Sharing out the kinetic energy in H₉⁸⁺ as a centred square prism

Nucleus 1 (charge 1) is at (0,0,0); nuclei 2–5 (charge 1) are at height z = 3, 2.1 from the z axis, at azimuths 0°, 90°, 180° and 270°; nuclei 6–9 (charge 1) are at height z = −3, 2.1 from the z axis, at azimuths 0°, 90°, 180° and 270°. They are held fixed. An electron in ℝ³, at distances r₁, …, r₉ from them, has H = −½Δ − 1/r₁ − … − 1/r₉ in atomic units. How well do fragments of fewer than 9 nuclei bound its ground energy E from below?

Bounds are rounded outwards (lower ones down, upper ones up). Gaps, and the percentages of them closed, come from the printed bounds.

The point group D₄h makes the sites within {2–9} equivalent. The distances are
site | to 1 | to 2–9
1 | – | 3.66 (×8)
2 | 3.66 | 2.97 (×2), 4.2, 6, 6.69 (×2), 7.32

If H is an average of Hamiltonians with charges on fewer sites, E is at least the average of their ground energies, since H's ground state is a trial state for each of these fragments. If each fragment's weight is shared among its images under D₄h, it's enough to match the total charges 1 on {1} and 8 on {2–9}. Single atoms do best with charge 9 each and the weights 1/9 and 8/9, which gives E ≥ −40.5. For more sites, a search with linear programs picks weights, and charges in steps of 0.5. Beyond pairs it skips some sets of sites, favouring the most spread out. Pairs are certified in spheroidal coordinates, larger fragments by Birman–Schwinger.

With nearest-neighbour pairs:
−½Δ − 4.5/r₁ − 4.5/r₂ (sites 3.66 apart) ≥ −11.36, weight 2/9
−½Δ − 4.5/r₂ − 4.5/r₃ (sites 2.97 apart) ≥ −11.65, weight 7/9
The charges add up: (2/9)(4.5) = 1 on {1}; (2/9)(4.5) + (7/9)(9) = 8 on {2–9}. So E ≥ −(2/9)(11.36) − (7/9)(11.65) ≥ −11.59.

With all pairs:
−½Δ − 4.5/r₁ − 4.5/r₂ (sites 3.66 apart) ≥ −11.36, weight 2/9
−½Δ − 4.5/r₂ − 4.5/r₈ (sites 7.32 apart) ≥ −10.74, weight 7/9
The charges add up: (2/9)(4.5) = 1 on {1}; (2/9)(4.5) + (7/9)(9) = 8 on {2–9}. So E ≥ −(2/9)(11.36) − (7/9)(10.74) ≥ −10.88.

With triples:
−½Δ − 3/r₁ − 3/r₂ − 3/r₈ (sites 3.66, 3.66, 7.32 apart) ≥ −6.22, weight 1/3
−½Δ − 3/r₂ − 3/r₄ − 3/r₆ (sites 4.2, 6, 7.32 apart) ≥ −6.05, weight 2/3
The charges add up: (1/3)(3) = 1 on {1}; (1/3)(6) + (2/3)(9) = 8 on {2–9}. So E ≥ −(1/3)(6.22) − (2/3)(6.05) ≥ −6.11.

With quadruples:
−½Δ − 2.5/r₁ − 2.5/r₂ − 2.5/r₄ − 2.5/r₇ (sites 3.66, 3.66, 3.66, 4.2, 6.69, 6.69 apart) ≥ −5.35, weight 2/5
−½Δ − 2.5/r₂ − 2.5/r₄ − 2.5/r₆ − 2.5/r₈ (sites 4.2, 6, 7.32, 7.32, 6, 4.2 apart) ≥ −4.63, weight 1/10
−½Δ − 2/r₂ − 2/r₄ − 2/r₇ − 2/r₉ (sites 4.2, 6.69, 6.69, 6.69, 6.69, 4.2 apart) ≥ −3.15, weight 1/2
The charges add up: (2/5)(2.5) = 1 on {1}; (2/5)(7.5) + (1/10)(10) + (1/2)(8) = 8 on {2–9}. So E ≥ −(2/5)(5.35) − (1/10)(4.63) − (1/2)(3.15) ≥ −4.18.

All 9 nuclei together, with 17 Sturmian shells each, give −2.7258 ≤ E ≤ −2.7206 in 3.3 s. Gaps are measured from −2.7206.
fragments | site sets tried | lower | gap/(−E) | previous gap closed | added time
atoms | 2 | −40.5 | 1389% | – | –
nearest-neighbour pairs | 2 | −11.59 | 326% | 77% | 0.1 s
all pairs | 6 | −10.88 | 300% | 8% | 0.3 s
triples | 7 | −6.11 | 125% | 58% | 8.7 s
quadruples | 7 | −4.18 | 54% | 57% | 24 s

By weight, the chosen pairs are 6.51 apart, against 4.91 over all 36 pairs. Searching again without one pair and its equivalents takes −10.88 to −13.06 for {1,2} and −10.93 for {2,8}. The pair bound lets each fragment choose its own state, with these uncertified moments:
state | ⟨−½Δ⟩ | ⟨1/r⟩ at 1 | ⟨1/r⟩ at 2–9
{1,2}, charges 4.5, 4.5 | 10.1 | 2.39 | 2.39
{2,8}, charges 4.5, 4.5 | 10.1 | – | 2.32
all 9 | 0.44 | 0.853 | 0.289
On average they pay 10.1 of kinetic energy for 21.0 of attraction, where the real state pays 0.44 for 3.2.

The nuclei repel by at least 8.238, so the −6.11 from triples, unlike the atoms' bound, puts this geometry above −0.5, the energy of hydrogen and 8 distant bare nuclei.